Ground-state bootstrap of a loop of three Josephson junctions

Superconducting islands 1 and 2 and the ground, 0, are joined by the junctions 1–0, 1–2 (flux phase π/2) and 2–0 (area 0.75). A junction of the default area, 1, has capacitance C and Josephson energy 0.5, in units of e²/2C. A further capacitance 2C joins 1–2. H = 4nᵀc⁻¹n + V, where c is the capacitance matrix in units of C, nⱼ = −i ∂/∂φⱼ counts Cooper pairs, with no cut-off, and
  V = −0.5 cos φ₁ − 0.375 cos φ₂ + 0.5 sin(φ₁ − φ₂).
Bound the ground energy E₀ on both sides.

Bounds, including derived ones, are rounded outwards (lower ones down, upper ones up). Gaps and growth factors come from the printed numbers, and keep two significant digits.

Here c = [4, −3; −3, 3.75], so the charging energy is (15n₁² + 24n₁n₂ + 16n₂²)/6. For an angle θ, write i[H, θ] = 2κm with [θ, m] = i, and V′ = i[m, V]. The stationarity of m sin tθ is the recursion 2κt⟨m cos tθ m⟩ = ⟨V′ sin tθ⟩ − ½κt³⟨cos tθ⟩. For instance, at t = 1:
  θ = φ₁: κ = 2.5, m = n₁ + 0.8n₂, V′ = 0.5 sin φ₁ + 0.3 sin φ₂ + 0.1 cos(φ₁ − φ₂)
    ⟨m cos θ m⟩ = 0.05 − 0.25⟨cos φ₁⟩ + 0.01⟨sin φ₂⟩ − 0.05⟨cos 2φ₁⟩ − 0.03⟨cos(φ₁ + φ₂)⟩ + 0.03⟨cos(φ₁ − φ₂)⟩ + 0.01⟨sin(2φ₁ − φ₂)⟩
  θ = φ₁ − φ₂: κ = 7/6, m = (3n₁ − 4n₂)/7, V′ = (3 sin φ₁ − 3 sin φ₂ + 7 cos(φ₁ − φ₂))/14
    ⟨m cos θ m⟩ = (9⟨cos φ₁⟩ + 9⟨cos φ₂⟩ − 49⟨cos(φ₁ − φ₂)⟩ − 9⟨cos(2φ₁ − φ₂)⟩ − 9⟨cos(φ₁ − 2φ₂)⟩ + 21⟨sin(2φ₁ − 2φ₂)⟩)/196
  θ = φ₂: κ = 8/3, m = 0.75n₁ + n₂, V′ = 0.375 sin φ₁ + 0.375 sin φ₂ − 0.125 cos(φ₁ − φ₂)
    ⟨m cos θ m⟩ = (9 − 3⟨sin φ₁⟩ − 64⟨cos φ₂⟩ − 9⟨cos(φ₁ + φ₂)⟩ + 9⟨cos(φ₁ − φ₂)⟩ − 9⟨cos 2φ₂⟩ + 3⟨sin(φ₁ − 2φ₂)⟩)/256

For a real periodic F, H is the local energy ε = (H exp F)/exp F plus a positive form in the operators ∂ⱼ − ∂ⱼF. Take
  F = 0.17 cos φ₁ + 0.11 cos φ₂ − 0.3 sin(φ₁ − φ₂)
  ∂₁F = −0.17 sin φ₁ − 0.3 cos(φ₁ − φ₂)
  ∂₂F = −0.11 sin φ₂ + 0.3 cos(φ₁ − φ₂)
  ε = (−12571 − 9000 cos φ₁ + 2640 sin φ₁ − 9800 cos φ₂ − 3060 sin φ₂ + 4335 cos 2φ₁ + 4488 cos(φ₁ + φ₂) − 4488 cos(φ₁ − φ₂) + 18000 sin(φ₁ − φ₂) + 1936 cos 2φ₂ − 3060 sin(2φ₁ − φ₂) − 2640 sin(φ₁ − 2φ₂) − 6300 cos(2φ₁ − 2φ₂))/120000
A sum of squares proves ε ≥ −0.36, so E₀ ≥ −0.36.

At level L, an operator O combines products of up to L of V's exponentials, and of up to L − 1 with one nⱼ. Every state has ⟨O†O⟩ ≥ 0, and the ground state is stationary and has ⟨O†[H, O]⟩ ≥ 0 too. The least and greatest ⟨H⟩ that they allow bound E₀, by exactly checked semidefinite duals. The gap is from the lower bound to the best trial energy, relative to the energy gained from V, −E₀ ≈ 0.177.

L | operators | lower, from ⟨O†O⟩ alone | lower | upper | gap | seconds
1 | 9 | −0.287 | −0.202 | none | 0.14 | 0.08
2 | 33 | −0.1800 | −0.176882 | 0.530 | 2.2×10⁻⁴ | 2

Trial states give E₀ ≤ −0.078 (a product state) and E₀ ≤ −0.176843 (all |nⱼ| ≤ 15). The bootstrap's upper bound can't pass about 0.23, the ground energy with n shifted by (0, 0.5), whose commutators are the same. With constraints left out at level 2:

restriction | lower | distance from the best trial energy grows by
no exponential multiplies an nⱼ | −0.1803 | ×89
only multiples of one term's angle | −0.17709 | ×6.3
no product of two exponentials | −0.1823 | ×140
no new operator uses φ₁ | −0.1812 | ×110
no new operator uses φ₂ | −0.1791 | ×58

The constraints bound other means too. The last two columns are uncertified.

mean of | certified at level 2, with ⟨H⟩ ≤ the trial energy | an optimum of ⟨O†O⟩ ≥ 0 at level 1 | product state
cos φ₁ | [0.1977, 0.2004] | 0.31 | 0.20
sin(φ₁ − φ₂) | [−0.3790, −0.3733] | −0.48 | −0.011
cos φ₂ | [0.1448, 0.1467] | 0.24 | 0.14
n₁² | [0.0942, 0.0968] | 0.11 | 0.021
n₁n₂ | [−0.0773, −0.0748] | −0.080 | 0 within 10⁻⁴
cos(φ₁ − φ₂) | [0.0620, 0.0639] | 0.13 | 0.028
n₂² | [0.0853, 0.0879] | 0.095 | 0.011

With a flux phase of 0 on junction 1–2 instead, level 2 and a trial state put E₀ in [−0.20750, −0.20742], lower by at least 0.0305. With a flux phase of π on junction 1–2 instead, level 2 and a trial state put E₀ in [−0.14454, −0.14451], higher by at least 0.0323. Second-order perturbation theory gives −0.18351, which is provably too low.